Anticommuting sets for the transverse-field Ising model on an infinite triangular tube

Each site has a spin ½ with Pauli matrices X, Y, Z, and a string is a product of these. H is the sum of h over all shifts of the site numbers by multiples of 3. Enclose the ground-state energy per cell, e₀, for
  (a) h = −3Z₁Z₂ − 3Z₁Z₃ − 3Z₁Z₄ − 3Z₂Z₃ − 3Z₂Z₅ − 3Z₃Z₆ − X₁ − X₂ − X₃
  (b) h = −3Z₁Z₂ − 3Z₁Z₃ − 3Z₁Z₄ − 3Z₂Z₃ − 3Z₂Z₅ − 3Z₃Z₆ − 2X₁ − 2X₂ − 2X₃
  (c) h = −Z₁Z₂ − Z₁Z₃ − 2Z₁Z₄ − Z₂Z₃ − 2Z₂Z₅ − 2Z₃Z₆ − 2X₁ − 2X₂ − 2X₃

Bounds are rounded outwards (lower ones down, upper ones up). Percentages come from the rounded numbers as printed.

(a) Giving each term its own lowest eigenvalue, e₀ ≥ −21. After averaging the state over shifts, a string and its shifts have the same mean. These terms anticommute:
  Z₁Z₂ with X₁, X₂
  Z₁Z₃ with X₁, X₃
  Z₁Z₄ with X₁, X₄
  Z₂Z₃ with X₂, X₃
  Z₂Z₅ with X₂, X₅
  Z₃Z₆ with X₃, X₆
A sum Σ aP of mutually anticommuting strings squares to Σ a², so it is at least −√(Σ a²). Splitting the terms into such groups,
  −X₁ − 3Z₁Z₂ ≥ −√(1 + 9) = −√10
  −X₂ − 3Z₂Z₃ ≥ −√(1 + 9) = −√10
  −X₃ − 3Z₁Z₃ ≥ −√(1 + 9) = −√10
  −3Z₁Z₄ − 3Z₂Z₅ − 3Z₃Z₆ ≥ −9 (term by term)
and e₀ ≥ −9 − 3√10 ≥ −18.4869.

Putting a = ⟨P⟩ gives Σ⟨P⟩² ≤ 1 on any such set. These inequalities can be added with weights, even where the sets overlap. The weighted sets
  1 × {Z₁Z₂, X₁}
  1 × {Z₁Z₃, X₃}
  1 × {Z₂Z₃, X₂}
  1 × {Z₁Z₄, X₁}
  1 × {Z₂Z₅, X₂}
  1 × {Z₃Z₆, X₃}
add up to ⟨Z₁Z₂⟩² + ⟨Z₁Z₃⟩² + ⟨Z₁Z₄⟩² + ⟨Z₂Z₃⟩² + ⟨Z₂Z₅⟩² + ⟨Z₃Z₆⟩² + 2⟨X₁⟩² + 2⟨X₂⟩² + 2⟨X₃⟩² ≤ 6. By Cauchy–Schwarz, with each squared coupling divided by its coefficient in that sum,
  ⟨h⟩² ≤ 6·(9 + 9 + 9 + 9 + 9 + 9 + 1/2 + 1/2 + 1/2) = 333,
so e₀ ≥ −3√37 ≥ −18.2483.

For an upper bound, take the uniform mixture with Z₁Z₂ = Z₁Z₃ = Z₁Z₄ = 1, repeated every three sites. Only products of the fixed strings have nonzero means, so ⟨Z₂Z₃⟩ = ⟨Z₂Z₅⟩ = ⟨Z₃Z₆⟩ = 1, ⟨X₁⟩ = ⟨X₂⟩ = ⟨X₃⟩ = 0. This gives ⟨h⟩ = −3 − 3 − 3 − 3 − 3 − 3 = −18.

Hence −18.2483 ≤ e₀ ≤ −18, a gap of 1.4% of the trial energy's depth below the spectrum's mean (at 0). A ring of 12 sites gives −18.125 (uncertified).

(b) Term by term, e₀ ≥ −24. Grouping the terms,
  −2X₁ − 3Z₁Z₂ ≥ −√(4 + 9) = −√13
  −2X₂ − 3Z₂Z₃ ≥ −√(4 + 9) = −√13
  −2X₃ − 3Z₁Z₃ ≥ −√(4 + 9) = −√13
  −3Z₁Z₄ − 3Z₂Z₅ − 3Z₃Z₆ ≥ −9 (term by term)
and e₀ ≥ −9 − 3√13 ≥ −19.8167.

The weighted sets
  1 × {Z₁Z₂, X₁}
  1 × {Z₁Z₃, X₃}
  1 × {Z₂Z₃, X₂}
  1 × {Z₁Z₄, X₁}
  1 × {Z₂Z₅, X₂}
  1 × {Z₃Z₆, X₃}
add up to ⟨Z₁Z₂⟩² + ⟨Z₁Z₃⟩² + ⟨Z₁Z₄⟩² + ⟨Z₂Z₃⟩² + ⟨Z₂Z₅⟩² + ⟨Z₃Z₆⟩² + 2⟨X₁⟩² + 2⟨X₂⟩² + 2⟨X₃⟩² ≤ 6. By Cauchy–Schwarz,
  ⟨h⟩² ≤ 6·(9 + 9 + 9 + 9 + 9 + 9 + 4/2 + 4/2 + 4/2) = 360,
so e₀ ≥ −6√10 ≥ −18.9737.

For an upper bound, start from the uniform mixture with Z₁Z₂ = Z₁Z₃ = Z₁Z₄ = 1, repeated every three sites. With c = cos θ and s = sin θ, U = exp(iθG/2) has U†PU = cP + i·sPG if P anticommutes with G. Apply U, with all its repeats, in turn for
  G = Z₁Y₃, c₁ = 40/41, s₁ = −9/41
  G = Z₁Y₂, c₂ = 40/41, s₂ = −9/41
  G = Y₁Z₃, c₃ = 40/41, s₃ = −9/41
Only products of the fixed strings have nonzero means in the starting state, so ⟨Z₁Z₂⟩ = c₂c₃ = 1600/1681, ⟨Z₁Z₃⟩ = c₁c₃ = 1600/1681, ⟨Z₁Z₄⟩ = c₃² = 1600/1681, ⟨Z₂Z₃⟩ = c₁c₂ = 1600/1681, ⟨Z₂Z₅⟩ = c₂² = 1600/1681, ⟨Z₃Z₆⟩ = c₁² = 1600/1681, ⟨X₁⟩ = −c₁s₃ = 360/1681, ⟨X₂⟩ = −s₂ = 9/41, ⟨X₃⟩ = −s₁c₃ = 360/1681. This gives ⟨h⟩ = −3·(1600/1681) − 3·(1600/1681) − 3·(1600/1681) − 3·(1600/1681) − 3·(1600/1681) − 3·(1600/1681) − 2·(360/1681) − 2·(9/41) − 2·(360/1681) ≤ −18.4283.

Hence −18.9737 ≤ e₀ ≤ −18.4283, a gap of 3.0% of the trial energy's depth below the spectrum's mean (at 0). A ring of 12 sites gives −18.501.

(c) Term by term, e₀ ≥ −15. Grouping the terms,
  −2X₁ − 2Z₁Z₄ ≥ −√(4 + 4) = −2√2
  −2X₂ − 2Z₂Z₅ ≥ −√(4 + 4) = −2√2
  −2X₃ − 2Z₃Z₆ ≥ −√(4 + 4) = −2√2
  −Z₁Z₂ − Z₁Z₃ − Z₂Z₃ ≥ −3 (term by term)
and e₀ ≥ −3 − 6√2 ≥ −11.4853.

The weighted sets
  1 × {Z₁Z₂, X₁}
  1 × {Z₁Z₃, X₃}
  1 × {Z₂Z₃, X₂}
  2 × {Z₁Z₄, X₁}
  2 × {Z₂Z₅, X₂}
  2 × {Z₃Z₆, X₃}
add up to ⟨Z₁Z₂⟩² + ⟨Z₁Z₃⟩² + 2⟨Z₁Z₄⟩² + ⟨Z₂Z₃⟩² + 2⟨Z₂Z₅⟩² + 2⟨Z₃Z₆⟩² + 3⟨X₁⟩² + 3⟨X₂⟩² + 3⟨X₃⟩² ≤ 9. By Cauchy–Schwarz,
  ⟨h⟩² ≤ 9·(1 + 1 + 4/2 + 1 + 4/2 + 4/2 + 4/3 + 4/3 + 4/3) = 117,
so e₀ ≥ −3√13 ≥ −10.8167.

For an upper bound, take these blocks side by side (unnormalized, with Z = 1 on ↑), repeated every three sites:
  6|↑⟩ + |↓⟩ on site 1, with ⟨X₁⟩ = 12/37, ⟨Z₁⟩ = 35/37
  6|↑⟩ + |↓⟩ on site 2, with ⟨X₂⟩ = 12/37, ⟨Z₂⟩ = 35/37
  6|↑⟩ + |↓⟩ on site 3, with ⟨X₃⟩ = 12/37, ⟨Z₃⟩ = 35/37
A term's mean is the product of its parts' means in the blocks. This gives ⟨h⟩ = −(35/37)·(35/37) − (35/37)·(35/37) − 2·(35/37)·(35/37) − (35/37)·(35/37) − 2·(35/37)·(35/37) − 2·(35/37)·(35/37) − 2·(12/37) − 2·(12/37) − 2·(12/37) ≤ −9.9992.

Hence −10.8167 ≤ e₀ ≤ −9.9992, a gap of 8.2% of the trial energy's depth below the spectrum's mean (at 0). A ring of 12 sites gives −10.012.